Barta's bound for the XXZ model on an 18-site fragment of the simple cubic lattice

For 18 spins 1/2, H = Σ (SᵢˣSⱼˣ + SᵢʸSⱼʸ + 0.5 SᵢᶻSⱼᶻ) over 27 bonds: 1–2, 1–4, 2–3, 2–5, 2–8, 3–6, 3–9, 4–5, 4–10, 5–6, 5–11, 7–8, 8–9, 8–11, 8–14, 9–15, 10–11, 10–16, 11–12, 11–17, 13–14, 13–16, 14–15, 14–17, 15–18, 16–17, 17–18. Bound the lowest energy E with total Sᶻ = 0, and the step from E to the lowest energy with Sᶻ = 1.

Bounds are rounded outwards (lower ones down, upper ones up) unless marked “about”, and the stars' minima are rounded down. Errors and the step's range come from the printed bounds.

Rotating the sublattice {1,3,5,8,10,12,13,15,17} by π about z (Marshall) makes every exchange element −1/2, so E ≥ min Hψ/ψ for any ψ > 0 on the 48,620 configurations with 9 spins down. If a counts antiparallel bonds, ψ = 1 has Hψ/ψ = 3.375 − 0.75a. As a is at most 27 and averages 27×2×9×9/(18×17) = 243/17, −16.875 ≤ E ≤ −7.345.

Take ψ = tᵃ with t = 1.21. Exchanging an antiparallel bond's spins adds −½t^(the change in a) to the diagonal energy. The worst configuration at 12 of the 22 values of a:
a | configurations | down spins of the worst | Hψ/ψ
27 | 2 | {1,3,5,8,10,12,13,15,17} | −3.375 − ½(4t⁻³ + 10t⁻⁴ + 4t⁻⁵ + 4t⁻⁶ + 4t⁻⁷ + t⁻⁸) ≥ −8.881
24 | 16 | {2,4,6,7,9,11,14,15,16} | −2.625 − ½(t³ + 3t⁻² + 4t⁻³ + 7t⁻⁴ + 4t⁻⁵ + 2t⁻⁶ + 2t⁻⁷ + t⁻⁸) ≥ −8.759
22 | 72 | {1,3,5,8,10,12,14,15,16} | −2.125 − ½(t² + 2t + 1 + t⁻¹ + 5t⁻² + 2t⁻³ + 5t⁻⁴ + 4t⁻⁵ + t⁻⁶) ≥ −9.349
20 | 608 | {1,3,5,7,10,12,14,15,16} | −1.625 − ½(t² + 3t + 4 + t⁻¹ + 4t⁻² + 4t⁻³ + 2t⁻⁴ + t⁻⁵) ≥ −9.740
18 | 2200 | {2,3,4,5,7,12,14,15,16} | −1.125 − ½(t³ + t² + 2t + 7 + 4t⁻¹ + 2t⁻² + t⁻³) ≥ −10.071
17 | 4144 | {1,2,6,8,10,12,14,15,16} | −0.875 − ½(2t² + 4t + 9 + 2t⁻¹) ≥ −10.086
16 | 6112 | {1,3,6,7,10,12,14,15,16} | −0.625 − ½(t⁴ + 3t² + 4t + 5 + 2t⁻¹ + t⁻²) ≥ −9.981
14 | 8048 | {2,5,6,8,10,11,13,14,15} | −0.125 − ½(t⁴ + 2t³ + 4t² + 4t + 3) ≥ −9.817
12 | 5400 | {4,5,6,8,9,10,11,14,15} | 0.375 − ½(2t⁴ + 4t³ + 5t² + t) ≥ −9.577
10 | 1536 | {1,3,4,6,9,10,13,15,16} | 0.875 − ½(2t⁶ + t⁵ + 2t³ + 3t² + 2t) ≥ −8.739
8 | 240 | {1,2,3,7,8,9,12,14,15} | 1.375 − ½(2t⁶ + t⁴ + 3t³ + 2t²) ≥ −6.957
6 | 8 | {2,3,5…9,11,12} | 1.875 − ½(t⁷ + 2t⁵ + 3t⁴) ≥ −5.833
The other values of a give at least −10.084, so E ≥ −10.086.

For comparison, a star of d bonds with Sᶻ = m has its lowest level at −Δ/4 − ½√((d+1)²/4 + (Δ² − 1)m²) if |m| ≤ (d − 1)/2, where Δ = 0.5 is the zz coupling. Its polarized states, at Δd/4, lie higher. H is the sum of the stars of 1, 2, 3, 4 and 5 bonds around {1,3,5,8,10,12,13,15,17}, with the minima −0.125 − 2/4, −0.125 − ½√(1.5² − 0.75×0.5²), −0.125 − 4/4, −0.125 − ½√(2.5² − 0.75×0.5²) and −0.125 − 6/4, so E ≥ −0.625 − 2×0.844 − 3×1.125 − 2×1.357 − 1.625 = −10.027.

The eigenvector certifies −8.62640 ≤ E ≤ −8.62639. Barta's and Rayleigh's bounds, each optimized, with parameters counted after symmetry and errors relative to that upper end:
  tᵃ (1 parameter, 0.1 s): −10.085 (17%) and −8.379 (2.9%)
  a factor per bond (9 parameters, 0.3 s): −9.513 (10%) and −8.484 (1.7%)
  + pairs at distance 2 (23 parameters, 0.8 s): −9.194 (6.6%) and −8.580 (0.54%)
  + all pairs (42 parameters, 2 s): −9.010 (4.4%) and −8.605 (0.25%)
Rayleigh's best t is about 1.240, and at its unrounded value Barta's bound is about −10.3.

With 8 spins down, such functions give [−8.934, −8.486]. So by them alone the step lies between −8.934 + 8.605 = −0.329 and −8.486 + 9.01 = 0.524, which doesn't even show its sign. That sector's eigenvector certifies [−8.50838, −8.50837], and the two eigenvectors narrow the difference to [0.11801, 0.11803].